Which of P, Q, G, T1 and T2 are needed: 7 electrons in 6 orbitals of the radical N=B[O]

The radical BHNO (SMILES N=B[O]). It lies in the xy plane. Bond lengths in Å: B–O 1.21. We keep 7 electrons in 6 localized ROHF/6-31G* orbitals of the doublet, and freeze the other 14. Filled in the mean field: 1 = sp(O), 2 = πz(B–O), 3 = π(B–O). Half filled: 4 = pz(N). Empty: 5 = π*(B–O), 6 = πz*(B–O).

H = Σ h_pq E_pq + ½ Σ (pq|rs)(E_pq E_rs − δ_qr E_ps), where E_pq = a_p†a_q + b_p†b_q, and a and b annihilate up and down electrons. Our bounds are for this finite model, defined by these rounded integrals, with h_pq = h_qp, (pq|rs) = (qp|rs) = (rs|pq) and all others zero. All energies are in millihartree.
h11 = −4167, h22 = −3644, h33 = −3738, h44 = −1950, h55 = −2410, h66 = −2434, h15 = −9, h24 = 317, h26 = 593, h35 = 599, h46 = −337
(11|11) = 871, (11|22) = 609, (11|33) = 638, (11|44) = 212, (11|55) = 402, (11|66) = 413, (22|22) = 614, (22|33) = 579, (22|44) = 257, (22|55) = 420, (22|66) = 455, (33|33) = 660, (33|44) = 241, (33|55) = 447, (33|66) = 428, (44|44) = 623, (44|55) = 345, (44|66) = 358, (55|55) = 467, (55|66) = 429, (66|66) = 466
(12|12) = 58, (13|13) = 65, (14|14) = 4, (15|15) = 29, (16|16) = 32, (23|23) = 28, (24|24) = 28, (25|25) = 10, (26|26) = 106, (34|34) = 2, (35|35) = 100, (36|36) = 10, (45|45) = 5, (46|46) = 54, (56|56) = 19
(11|15) = 3, (11|24) = −91, (11|26) = −172, (11|35) = −174, (11|46) = 71, (22|15) = 2, (22|24) = −74, (22|26) = −112, (22|35) = −100, (22|46) = 65, (33|15) = 2, (33|24) = −71, (33|26) = −110, (33|35) = −131, (33|46) = 61, (44|15) = −1, (44|24) = 58, (44|26) = 22, (44|35) = 34, (44|46) = −103, (55|24) = −7, (55|26) = 2, (55|35) = 5, (55|46) = 21, (66|15) = 1, (66|24) = −10, (66|26) = 3, (66|35) = −7, (66|46) = 28
(12|14) = −15, (12|16) = −39, (13|15) = −39, (14|16) = 11, (15|24) = −1, (15|26) = −1, (15|35) = −1, (23|25) = −7, (23|34) = −6, (23|36) = −9, (23|45) = 4, (23|56) = 14, (24|26) = 42, (24|35) = 36, (24|46) = −24, (25|34) = 3, (25|36) = 10, (25|45) = 1, (25|56) = 4, (26|35) = 82, (26|46) = −12, (34|36) = 3, (34|56) = −1, (35|46) = −18, (36|45) = −1, (36|56) = 2, (45|56) = 3

We want the energy E of the lowest doublet to within 1. In which order should the standard conditions be added, and which make others redundant? The variational 2-RDM (two-electron reduced density matrix) lower bound, or bootstrap, is a semidefinite program. Its unknowns are the one- and two-body moments (expectation values), and it minimizes ⟨H⟩ under conditions that the true state meets. The moments that it finds, the minimizer, need not be those of any state. They can be taken real, and averaged over spin rotations and the changes of orbitals' signs that leave H unchanged. For an open shell, averaging over rotations makes the program smaller but the bound weaker. They obey the sum rules ⟨N⟩ = 7, ⟨E_pq N⟩ = 7⟨E_pq⟩ and ⟨S²⟩ = ¾. The usual conditions are ⟨O†O⟩ ≥ 0 for every O that removes two electrons (the P condition), adds two (Q) or moves one (G), and each splits into a singlet and a triplet block by the spin of O. We start with Q alone. We leave aside doublet T2, which is by far the largest block. At each step we try several further conditions, and keep the cheapest that meets the target, or else the cheapest that gains at least three quarters as much as the best.

For orbital 1, say, α1 = a1†a1, β1 = b1†b1, α1′ = 1 − α1, n1 = E11, m1 = 2 − n1, q1 = n1 − 1, S1 is its spin, and z1, s1 and d1 project on zero, single and double occupation. A configuration lists the number of electrons in each orbital. The upper bound comes from a trial state, here the lowest doublet eigenvector, at −14560.224. Its main configurations, with their weights rounded down, are 222100 94.5%, 211111 1.2%, 212101 0.96%, 212200 0.93%, 202102 0.81%, 220120 0.52%. Numbers are computed in floating point unless they are called proved. Proved bounds are rounded outwards. Unproved energies and gains can be off by 1 in their last digit, as we round them so that they add up. Working uses the printed numbers, an expectation value given without working uses the unrounded moments, and a 0 may be a small number rounded.

Step 1. Q alone gives −15102.944, which leaves a gap of 542.720. We show a few of the moments, rounded, in units of 10⁻³. We mostly pick ones that differ a lot from the trial state's, or that a test below depends on.
moment | meaning | trial state | minimizer
n6 | electrons in πz*(B–O) | 44 | −777
s4 | pz(N) singly occupied | 983 | 54
S4·S6 | spin correlation of pz(N) and πz*(B–O) | −9 | −530
S5·S6 | spin correlation of π*(B–O) and πz*(B–O) | −2 | 1300
E64 | an electron from pz(N) to πz*(B–O) | 31 | 793
E64² | a pair from pz(N) to πz*(B–O) | 2 | −1502
E64m4 | an electron from pz(N) to πz*(B–O), times holes in pz(N) | 6 | −562
Against the trial state, the minimizer changes the terms of H that move no electrons by +87.53. Among the others, it saves most on moving an electron from pz(N) to πz*(B–O) (−368.63).

To find the numbered tests, we scan thousands of simple inequalities at the minimizer, and pick a few that it breaks, favouring short ones with a large estimated gain.

(1) This tests the amplitude for moving an electron from pz(N) to πz*(B–O) with the P operators u = a4b6, v = a4b4 and w = a5b5.
⟨u†u⟩ = ⟨α4β6⟩ = ⟨¼ n6 + ¼ q4n6 − ⅓ S4·S6⟩ = ¼(−777) + ¼(−1073) − ⅓(−530) ≈ −286, which is already impossible
⟨v†v⟩ = ⟨α4β4⟩ = ⟨½ + ½ q4 − ½ s4⟩ = 500 + ½(499) − ½(54) = 722.5
⟨w†w⟩ = ⟨α5β5⟩ = ⟨d5⟩ = −336, which is already impossible
⟨u†v⟩ = ⟨b6†b4α4⟩ = ⟨½ E64 − ½ E64m4⟩ = ½(793) − ½(−562) = 677.5
⟨u†w⟩ = ⟨a5†b5†b6a4⟩ = ⟨½ E54E56⟩ = ½(504) = 252
⟨v†w⟩ = ⟨a5†b5†b4a4⟩ = ⟨½ E54²⟩ = ½(401) = 200.5
For O = 2u − v − w, ⟨O†O⟩ = 4(−286) + 722.5 + (−336) − 4(677.5) − 4(252) + 2(200.5) = −4074.5, which is impossible. The trial state gives 30.

(2) This tests the spins and occupations of π*(B–O) and πz*(B–O) with the G operators u = α5′ and v = α6′.
⟨u†u⟩ = ⟨α5′⟩ = ⟨1 − ½ n5⟩ = 1000 − ½(484) = 758
⟨v†v⟩ = ⟨α6′⟩ = ⟨1 − ½ n6⟩ = 1000 − ½(−777) = 1388.5
⟨u†v⟩ = ⟨1 − α5 − α6 + α5α6⟩ = ⟨1 − ½ n5 − ½ n6 + ¼ n5n6 + ⅓ S5·S6⟩ = 1000 − ½(484) − ½(−777) + ¼(614) + ⅓(1300) ≈ 1733
For O = u − v, ⟨O†O⟩ = 758 + 1388.5 − 2(1733) = −1319.5, which is impossible. The trial state gives 31.

Erdahl's T1 condition is ⟨O†O + OO†⟩ ≥ 0 for any sum O of products of three annihilators. The three-body terms cancel. T2 is like T1, but for products of a creator followed by two annihilators. Doublet or quartet limits O to that spin.
A condition's cost is its number of Lagrange multipliers: one for an equation or inequality, and r(r + 1)/2 for each spin block with r rows, which makes 2034 for P, Q and G. Its least eigenvalue is that of its matrix at the current minimizer, in the moments' units, with a row for each distinct product of operators. Its gain is the rise in the bound when we add it and solve again.
condition | cost | least eigenvalue | gain
singlet P | 231 | −1292 | 377.324
triplet P | 120 | −690 | 270.379
singlet G | 666 | −2588 | 531.041
triplet G | 666 | −2051 | 375.207
doublet T1 | 2485 | −1449 | 516.624
quartet T1 | 210 | −703 | 283.755
quartet T2 | 4095 | −2059 | 465.920
We keep singlet G, and the gap falls to 11.679.

Step 2. The unit is now 10⁻⁴.
moment | meaning | trial state | minimizer
q4 | excess electrons in pz(N) | 159 | 510
s4 | pz(N) singly occupied | 9833 | 9388
S3·S4 | spin correlation of π(B–O) and pz(N) | −2 | 119
S4·S5 | spin correlation of pz(N) and π*(B–O) | 2 | 134
E64 | an electron from pz(N) to πz*(B–O) | 305 | 733

(3) The spin of pz(N) can couple to π(B–O) only while that holds one electron, and S3·S4 is −¾ in a singlet and ¼ in a triplet. So S3·S4 ≤ ¼ s3.
⟨¼ s3 − S3·S4⟩ = ¼(285) − 119 ≈ −48, which is impossible. The trial state gives 48.

(4) This tests the spins and occupations of π(B–O), pz(N) and π*(B–O) with the T1 operators u = a3b4a5, v = a3a4b5 and w = b3a4a5, writing (u,v) for ⟨u†v + vu†⟩.
(u,u) = ⟨α3β4α5 + α3′β4′α5′⟩ = ⟨¼ m3 + ¼ n5 − ¼ m3q4 − ¼ m3n5 + ¼ q4n5 − ⅓ S3·S4 + ⅓ S3·S5 − ⅓ S4·S5⟩ = ¼(543) + ¼(366) − ¼(−41) − ¼(707) + ¼(−234) − ⅓(119) + ⅓(−145) − ⅓(134) ≈ −130, which is already impossible
(v,v) = ⟨α3α4β5 + α3′α4′β5′⟩ = ⟨¼ m3 + ¼ n5 − ¼ m3q4 − ¼ m3n5 + ¼ q4n5 + ⅓ S3·S4 − ⅓ S3·S5 − ⅓ S4·S5⟩ = ¼(543) + ¼(366) − ¼(−41) − ¼(707) + ¼(−234) + ⅓(119) − ⅓(−145) − ⅓(134) ≈ 46
(w,w) = ⟨β3α4α5 + β3′α4′α5′⟩ = ⟨¼ m3 + ¼ n5 − ¼ m3q4 − ¼ m3n5 + ¼ q4n5 − ⅓ S3·S4 − ⅓ S3·S5 + ⅓ S4·S5⟩ = ¼(543) + ¼(366) − ¼(−41) − ¼(707) + ¼(−234) − ⅓(119) − ⅓(−145) + ⅓(134) ≈ 56
(u,v) = ⟨−a4†b5†b4a5⟩ = ⟨⅔ S4·S5⟩ = ⅔(134) ≈ 89
(u,w) = ⟨−a3†b4†b3a4⟩ = ⟨⅔ S3·S4⟩ = ⅔(119) ≈ 79
(v,w) = ⟨−a3†b5†b3a5⟩ = ⟨⅔ S3·S5⟩ = ⅔(−145) ≈ −97
For O = 2u − v − w, (O,O) = 4(−130) + 46 + 56 − 4(89) − 4(79) + 2(−97) = −1284, which is impossible. The trial state gives 17.2.

condition | cost | least eigenvalue | gain
singlet P | 231 | −300 | 4.250
triplet P | 120 | −43 | 0.483
triplet G | 666 | −137 | 3.412
doublet T1 | 2485 | −299 | 10.060
quartet T1 | 210 | −90 | 3.362
quartet T2 | 4095 | −207 | 6.871
The last addition has cut the gain of triplet P from 270.379 to 0.483. We keep doublet T1, and the gap falls to 1.619.

Step 3.
moment | meaning | trial state | minimizer
m3 | holes in π(B–O) | 303 | 349
m2n6 | holes in πz(B–O) times electrons in πz*(B–O) | 634 | 656
S3·S4 | spin correlation of π(B–O) and pz(N) | −2 | 9
S4·S6 | spin correlation of pz(N) and πz*(B–O) | −89 | −101
E62² | a pair from πz(B–O) to πz*(B–O) | −1751 | −1939

(5) This tests a diagonal element of T1 on πz(B–O), pz(N) and πz*(B–O), with u = a2a4a6.
(u,u) = ⟨α2α4α6 + α2′α4′α6′⟩ = ⟨¼ m2 + ¼ n6 − ¼ m2q4 − ¼ m2n6 + ¼ q4n6 + ⅓ S2·S4 + ⅓ S2·S6 + ⅓ S4·S6⟩ = ¼(591) + ¼(450) − ¼(206) − ¼(656) + ¼(30) + ⅓(−1) + ⅓(−86) + ⅓(−101) ≈ −10.4, which is impossible. The trial state gives 3.4.

condition | cost | least eigenvalue | gain
singlet P | 231 | −13 | 0.248
triplet P | 120 | 4.6 | 0.000
triplet G | 666 | −14 | 0.379
quartet T1 | 210 | −10 | 0.091
quartet T2 | 4095 | −16 | 0.164
We keep triplet G, and the gap falls to 1.240.

Step 4.
moment | meaning | trial state | minimizer
m3 | holes in π(B–O) | 303 | 331
z1 | sp(O) empty | 5 | 9
m2n6 | holes in πz(B–O) times electrons in πz*(B–O) | 634 | 669
S4·S6 | spin correlation of pz(N) and πz*(B–O) | −89 | −103
E64 | an electron from pz(N) to πz*(B–O) | 305 | 339
Against the trial state, the minimizer changes the terms of H that move no electrons by +3.60. Among the others, it saves most on moving an electron from pz(N) to πz*(B–O) (−1.00), then a pair from πz(B–O) to πz*(B–O) (−0.97), then a pair from π(B–O) to π*(B–O) (−0.90).

T2′ extends T2 by letting each of its two squares add its own single annihilators, on any of the same orbitals, to O.
(6) This tests the spins and occupations of sp(O) and pz(N) with the T2′ operators u = b1†a1b4, v = α1′a4 and w = β1′a4.
(u,u) = ⟨α1β1′β4 + α1′β1β4′⟩ = ⟨½ m1 − z1 − ⅔ S1·S4⟩ = ½(19) − 9 − ⅔(3) = −1.5, which is already impossible
(v,v) = ⟨α1′α4 + α1′α4′⟩ = ⟨½ m1⟩ = ½(19) = 9.5
(w,w) = ⟨β1′α4 + β1′α4′⟩ = ⟨½ m1⟩ = ½(19) = 9.5
(u,v) = ⟨−a1†b4†b1a4⟩ = ⟨⅔ S1·S4⟩ = ⅔(3) = 2
(u,w) = ⟨a1†b4†b1a4⟩ = ⟨−⅔ S1·S4⟩ = −⅔(3) = −2
(v,w) = ⟨α1′β1′⟩ = ⟨z1⟩ = 9
For O = 2u − v + w, (O,O) = 4(−1.5) + 9.5 + 9.5 − 4(2) + 4(−2) − 2(9) = −21, which is impossible. The trial state gives 0.3.

(7) An odd number of electrons in πz(B–O), pz(N) and πz*(B–O) leaves a net spin. With Y = m2 − q4 − n6 and T = 2 S1 − S2 − S4 − S6, Y + 2Tz is odd, so its square is at least 1, and averaging over rotations gives 3Y² + 4T² ≥ 3.
⟨Y²⟩ = ⟨1 + m2 + n6 + 2 z2 − s4 + 2 d6 − 2 m2q4 − 2 m2n6 + 2 q4n6⟩ = 10000 + 617 + 461 + 2(126) − 9814 + 2(102) − 2(208) − 2(669) + 2(29) = 24
⟨T²⟩ = ⟨3 s1 + ¾ s2 + ¾ s4 + ¾ s6 − 4 S1·S2 − 4 S1·S4 − 4 S1·S6 + 2 S2·S4 + 2 S2·S6 + 2 S4·S6⟩ = 3(0) + ¾(365) + ¾(9814) + ¾(258) − 4(0) − 4(3) − 4(0) + 2(5) + 2(−83) + 2(−103) ≈ 7454
⟨3Y² + 4T² − 3⟩ = 3(24) + 4(7454) − 30000 = −112, which is impossible. The trial state gives 83.

condition | cost | least eigenvalue | gain
singlet P | 231 | −6.0 | 0.141
triplet P | 120 | 4.2 | 0.000
quartet T1 | 210 | −3.4 | 0.045
quartet T2 | 4095 | −5.5 | 0.049
We keep singlet P, and the gap falls to 1.099.

Step 5.
moment | meaning | trial state | minimizer
m3 | holes in π(B–O) | 303 | 325
z1 | sp(O) empty | 5 | 8
S1·S4 | spin correlation of sp(O) and pz(N) | 0 | 3
S4·S6 | spin correlation of pz(N) and πz*(B–O) | −89 | −100
E62E53 | electrons from πz(B–O) to πz*(B–O) and from π(B–O) to π*(B–O) | −2116 | −2167

(8) This tests the spins and occupations of sp(O) and πz(B–O) with the T2′ operators u = b1†a1b4, v = α1′a2 and w = β1′a2.
(u,u) = ⟨α1β1′β4 + α1′β1β4′⟩ = ⟨½ m1 − z1 − ⅔ S1·S4⟩ = ½(16) − 8 − ⅔(3) = −2, which is already impossible
(v,v) = ⟨α1′α2 + α1′α2′⟩ = ⟨½ m1⟩ = ½(16) = 8
(w,w) = ⟨β1′α2 + β1′α2′⟩ = ⟨½ m1⟩ = ½(16) = 8
(u,v) = ⟨−a1†b4†b1a2⟩ = ⟨⅙ E42m1 − ⅓ E41E12⟩ = ⅙(−3) − ⅓(−3) = 0.5
(u,w) = ⟨a1†b4†b1a2⟩ = ⟨−⅙ E42m1 + ⅓ E41E12⟩ = −⅙(−3) + ⅓(−3) = −0.5
(v,w) = ⟨α1′β1′⟩ = ⟨z1⟩ = 8
For O = 3u − v + w, (O,O) = 9(−2) + 8 + 8 − 6(0.5) + 6(−0.5) − 2(8) = −24, which is impossible. The trial state gives 0.6.

(9) W = S1·S5 − S1·S4 vanishes unless sp(O) has an unpaired electron. If only orbital 5 has one too, W ≥ −¾, and if only 4 has, W ≥ −¼. If both have, W is 0 in the quartet and ±½√3 in the doublets. So, rounding down, W ≥ −⅞ s1.
⟨⅞ s1 + S1·S5 − S1·S4⟩ = ⅞(0) + 0 − 3 = −3, which is impossible. The trial state gives 0.

condition | cost | least eigenvalue | gain
triplet P | 120 | 1.1 | 0.000
quartet T1 | 210 | −1.3 | 0.004
quartet T2 | 4095 | −4.3 | 0.035
We keep quartet T2, and the gap falls to 1.064.

We stop here, at our limit of five steps.

The bound falls short of the target.

We are left with singlet Q, triplet Q, singlet G, doublet T1, triplet G, singlet P and quartet T2, which cost 8494 and leave 1.064. For comparison, P, Q and G leave 5.155, and all nine blocks leave 1.063. Adding all of T2′ to those, at a cost of 30201, would leave 0.138.

For the member of the multiplet with Sz = S, which S₊ annihilates, instead of the average over rotations, P, Q and G alone would cost 5772 and leave an energy gap of 1.121.

For the conditions that we kept, the Lagrange multipliers write H as a constant plus terms with nonnegative expectation values (a sum-of-squares certificate, too long to print). Rounding them and the trial state, checking in exact arithmetic and rounding the result outwards proves −14561.289 ≤ E ≤ −14560.224.
Evaluating the certificate in the trial state shows where the remaining gap is, rounded so as to add up: 0.094 in singlet Q, 0.615 in singlet G, 0.149 in doublet T1, 0.058 in triplet G, 0.058 in singlet P and 0.090 in quartet T2. The other condition has under 0.001.